Ten impenetrable particles of unequal masses

Point particles of masses 2, 2, 1, 1, 2, 2, 2, 1, 2 and 2 keep that order in a hard box of length 1. H = −Σ(1/mᵢ)∂ᵢ², and ψ vanishes at every contact, so this is a billiard in a 10-simplex. Bound its ground energy E, in units of π².

Bounds are rounded outwards (lower ones down, upper ones up). Percentages come from the printed bounds.

Equal masses m are free fermions with E = 385/m, and adding mass lowers E, so 385/2 ≤ E ≤ 385.

Let s₀, …, s₁₀ be the gaps. Their product φ is positive, and its local energy Hφ/φ, whose minimum is a lower bound (Barta), is 1/(s₀s₁) + 1/(s₁s₂) + 2/(s₂s₃) + 2/(s₃s₄) + 1/(s₄s₅) + 1/(s₅s₆) + 1/(s₆s₇) + 2/(s₇s₈) + 1/(s₈s₉) + 1/(s₉s₁₀). Apply AM–GM with the weights (7, 5, 7, 7, 5, 6, 5, 8, 4, 7)/61. The resulting monomial is least at s = (7, 12, 12, 14, 12, 11, 11, 13, 12, 11, 7)/122, so π²E ≥ 8×61³/(7²⁸·8¹²·10¹⁵·11³³·12⁵⁴·13¹³·14²⁸)^(1/61), or E ≥ 148.2.

Dropping the kinetic energy of every (k + 1)-th particle turns it into a wall that may stand anywhere. A block between walls costs e/length², and by Hölder the blocks together cost at least (Σ∛e)³. Unequal blocks are triangles and tetrahedra, certified by finite elements. Their e and all cube roots are rounded down.

k | frozen particles | blocks' masses and e | cost
1 | 1, 3, 5, 7, 9 | (2) 1/2; (1) 1; (2) 1/2; (1) 1; (2) 1/2 | (0.793 + 1 + 0.793 + 1 + 0.793)³ ≥ 83.97
1 | 2, 4, 6, 8, 10 | (2) 1/2; (1) 1; (2) 1/2; (2) 1/2; (2) 1/2 | (0.793 + 1 + 0.793 + 0.793 + 0.793)³ ≥ 72.61
2 | 1, 4, 7, 10 | (2, 1) 3.643; (2, 2) 5/2; (1, 2) 3.643 | (1.538 + 1.357 + 1.538)³ ≥ 87.11
2 | 2, 5, 8 | (2) 1/2; (1, 1) 5; (2, 2) 5/2; (2, 2) 5/2 | (0.793 + 1.709 + 1.357 + 1.357)³ ≥ 141.9
2 | 3, 6, 9 | (2, 2) 5/2; (1, 2) 3.643; (2, 1) 3.643; (2) 1/2 | (1.357 + 1.538 + 1.538 + 0.793)³ ≥ 142.7
3 | 1, 5, 9 | (2, 1, 1) 11.25; (2, 2, 1) 9.163; (2) 1/2 | (2.240 + 2.092 + 0.793)³ ≥ 134.6
3 | 2, 6, 10 | (2) 1/2; (1, 1, 2) 11.25; (2, 1, 2) 8.892 | (0.793 + 2.240 + 2.071)³ ≥ 132.9
3 | 3, 7 | (2, 2) 5/2; (1, 2, 2) 9.163; (1, 2, 2) 9.163 | (1.357 + 2.092 + 2.092)³ ≥ 170.1
3 | 4, 8 | (2, 2, 1) 9.163; (2, 2, 2) 7; (2, 2) 5/2 | (2.092 + 1.912 + 1.357)³ ≥ 154.0

Each particle moves in k of its k + 1 rows, so E ≥ 83.97 + 72.61 ≥ 156.5, E ≥ (87.11 + 141.9 + 142.7)/2 ≥ 185.8 and E ≥ (134.6 + 132.9 + 170.1 + 154.0)/3 ≥ 197.2. From above, try Πsᵃ, with a power a for each gap.

gap | adjacent Σ1/m | a | Σ(1/m)/(2a − 1) | mean s
s₀ | 1/2 | 5/4 | 1/3 | 3.5/46 = 0.076
s₁ | 1/2 + 1/2 = 1 | 3/2 | 1/2 | 4/46 = 0.087
s₂ | 1/2 + 1 = 3/2 | 7/4 | 3/5 | 4.5/46 = 0.098
s₃ | 1 + 1 = 2 | 2 | 2/3 | 5/46 = 0.109
s₄ | 1 + 1/2 = 3/2 | 7/4 | 3/5 | 4.5/46 = 0.098
s₅ | 1/2 + 1/2 = 1 | 3/2 | 1/2 | 4/46 = 0.087
s₆ | 1/2 + 1/2 = 1 | 3/2 | 1/2 | 4/46 = 0.087
s₇ | 1/2 + 1 = 3/2 | 7/4 | 3/5 | 4.5/46 = 0.098
s₈ | 1 + 1/2 = 3/2 | 7/4 | 3/5 | 4.5/46 = 0.098
s₉ | 1/2 + 1/2 = 1 | 3/2 | 1/2 | 4/46 = 0.087
s₁₀ | 1/2 | 5/4 | 1/3 | 3.5/46 = 0.076

With Σ(2a + 1) = 46 and the fourth column's sum, Dirichlet's integral gives π²E ≤ 45×44×(86/15)/4. A polynomial factor improves on it:

degree | terms | E ≤ | excess over 197.2 | time
0 | 1 | 287.6 | 46% | 5 ms
1 | 11 | 285.9 | 45% | 5 ms
2 | 66 | 266.4 | 35% | 10 ms
3 | 286 | 260.7 | 32% | 0.1 s

So 197.2 ≤ E ≤ 260.7, where the lower bound is that of k = 3. The last trial state has the mean gaps (0.069, 0.087, 0.100, 0.111, 0.101, 0.088, 0.088, 0.100, 0.100, 0.087, 0.069).